Is there a complete gap above band 1 of a rectangular lattice with plane group pm?

An atom in the infinite continuum has H = −∇² + V with

V = cos y − 1.5 cos x − 1.5 cos x sin y.

The coordinates are the phases bᵢ·r of the cell's reciprocal basis, so ∇² = ∂x² + 0.75∂y², with energies in units of ħ²b₁²/2m. Reciprocal vectors G = (h, j) have integer entries, and |G|² = h² + 0.75j². Bound Δ = min E₂(k) − max E₁(k), over the whole Brillouin zone of the primitive cell.

Bounds are rounded outwards (lower ones down, upper ones up), and squared distances are rounded up. Percentages and bounds on Δ come from the printed numbers, unless marked “before rounding” or “by slope”.

Term by term V ≥ −(1×1 + 1.5×1 + 1.5×1) = −4, and subdividing the cell proves V ≥ v = −3.31. Treated as separate oscillators (uncertified), the wells give Δ ≈ 1.6.

well at (in units of π) | per primitive cell | V | curvatures κ | quanta √(2κ) | lowest level
(0, 0.69) | 1 | −3.30 | 1.35, 2.75 | 1.64, 2.35 | −1.31

Symmetry and time reversal leave 1/4 of the zone, a quadrilateral with corners Γ = (0, 0), Y = (0, 1/2), X = (1/2, 0) and S = (1/2, 1/2), where |k|² ≤ 7/16. Plane waves up to a cutoff give upper bounds. On the rest H(k) ≥ d(G) = (|G| − |k|max)² − 3.31. If every d exceeds −0.1, subtracting Σ V|G⟩⟨G|V/(d + 0.1) over them (Schur) gives a lower matrix, whose levels below −0.1 are lower bounds at every k. Where a coarse search puts the edges, the two matrices give:

G² up to | waves | least d | E₁ at S | E₂ at Y
3 | 11 | (√4 − 0.661)² − 3.31 ≈ −1.5 | ≤ −1.25, no lower bound | ≤ −0.14, no lower bound
6.75 | 23 | (√7 − 0.661)² − 3.31 ≈ 0.6 | [−1.74, −1.47] | [−0.54, −0.30]
13 | 51 | (√15.75 − 0.661)² − 3.31 ≈ 7.6 | [−1.50488, −1.50444] | [−0.32693, −0.32670]
27 | 95 | (√27.75 − 0.661)² − 3.31 ≈ 17.9 | [−1.50471, −1.50470] | [−0.32684, −0.32683]

With 95 waves, the symmetry points and corners show that Δ ≤ −0.32 + 1.51 = 1.19:

k | levels for V = 0 | E₁ | E₂
Γ | 0, 3/4 (×2) | [−1.52, −1.51] | [−0.24, −0.23]
Y | 3/16 (×2) | [−1.51, −1.50] | [−0.33, −0.32]
X | 1/4 (×2) | [−1.51, −1.50] | [−0.21, −0.20]
S | 7/16 (×4) | [−1.51, −1.50] | [−0.30, −0.29]

In between, use that H(k) − |k|² is affine in k. Cut the domain into six cells and freeze the lowest state of each centre. Its energy is at least E₁ and convex in k, so the corners prove E₁ ≤ −1.44:

corners | top Ritz value there
Γ, Y, (1/4, 1/4) | −1.46, −1.45, −1.48
Γ, (1/4, 0), (1/4, 1/4) | −1.48, −1.49, −1.48
(1/4, 0), X, (1/4, 1/4) | −1.49, −1.47, −1.48
(1/4, 1/4), Y, (1/4, 1/2) | −1.48, −1.47, −1.49
(1/4, 1/4), (1/4, 1/2), S | −1.48, −1.49, −1.47
(1/4, 1/4), X, S | −1.48, −1.45, −1.44

For E₂, cut the domain afresh, and in each cell add to the lower matrix a large multiple of the projector on the centre's lowest state. That has rank one, so the least eigenvalue μ is still at most E₂. For any point c, μ − |k − c|² is concave in k, so its least value at the corners bounds the whole cell. With rounded entries this gives E₂ ≥ −0.36:

corners | μ there | c | squared distance to c | least difference
Γ, (0, 1/4), (1/4, 1/4) | −0.26, −0.30, −0.28 | (0.09, 0.23) | 0.05, 0.01, 0.03 | −0.31
Γ, X, (1/4, 1/4) | −0.25, −0.22, −0.30 | (0.22, 0.13) | 0.07, 0.10, 0.02 | −0.32
(0, 1/4), Y, (1/4, 1/4) | −0.30, −0.35, −0.28 | (0.05, 0.45) | 0.04, 0.01, 0.07 | −0.36
(1/4, 1/4), Y, (1/4, 1/2) | −0.30, −0.34, −0.32 | (0.08, 0.43) | 0.06, 0.02, 0.04 | −0.36
(1/4, 1/4), (1/4, 1/2), S | −0.30, −0.32, −0.30 | (0.34, 0.43) | 0.04, 0.02, 0.03 | −0.34
(1/4, 1/4), X, S | −0.28, −0.26, −0.34 | (0.5, 0.36) | 0.08, 0.10, 0.02 | −0.36

Conversely, E₁ ≥ −1.50471 at S and E₂ ≤ −0.32683 at Y, so Δ ≤ 1.17788. The slack is the distance to that, as a share of its size. Now bisect the worst cell repeatedly, each half keeping its parent's bound if that is better. Here the corner values and distances aren't rounded. For comparison, the last column uses only that √(E + 3.31) has slope at most 1 in k, with at least as many cells.

cells | max E₁ ≤ | min E₂ ≥ | Δ ≥ | slack | time | Δ ≥, by slope
2 + 2 | −1.37 | −0.44 | 0.93 | 21% | 24 ms | −1.03
6 + 6 | −1.449 | −0.354 | 1.095 | 7.0% | 93 ms | −0.21
24 + 24 | −1.493 | −0.327 | 1.166 | 1.0% | 0.4 s | 0.49
100 + 24 | −1.50392 | −0.32698 | 1.17694 | 0.080% | 0.7 s | 0.86
400 + 24 | −1.50470 | −0.32698 | 1.17772 | 0.014% | 2.1 s | 1.03

So 1.17772 ≤ Δ ≤ 1.17788, and the gap is complete. Before rounding, the cutoff's uncertainty in the two levels behind the upper bound makes up under 1% of this interval. Discarding the cells whose bounds rule them out puts the maximum within 0.012 of S and the minimum within 0.032 of Y, up to symmetry, so the gap is indirect. The oscillator estimate is about 1.4 times the gap.

The same proof at other depths gives:

V scaled by | max E₁ | min E₂ | Δ
0.25 | [0.04, 0.05] | [0.22, 0.23] | [0.17, 0.19]
0.5 | [−0.43, −0.42] | [0.13, 0.14] | [0.55, 0.57]
0.75 | [−0.95, −0.93] | [−0.05, −0.04] | [0.88, 0.91]
1 | [−1.50471, −1.50470] | [−0.32698, −0.32683] | [1.17772, 1.17788]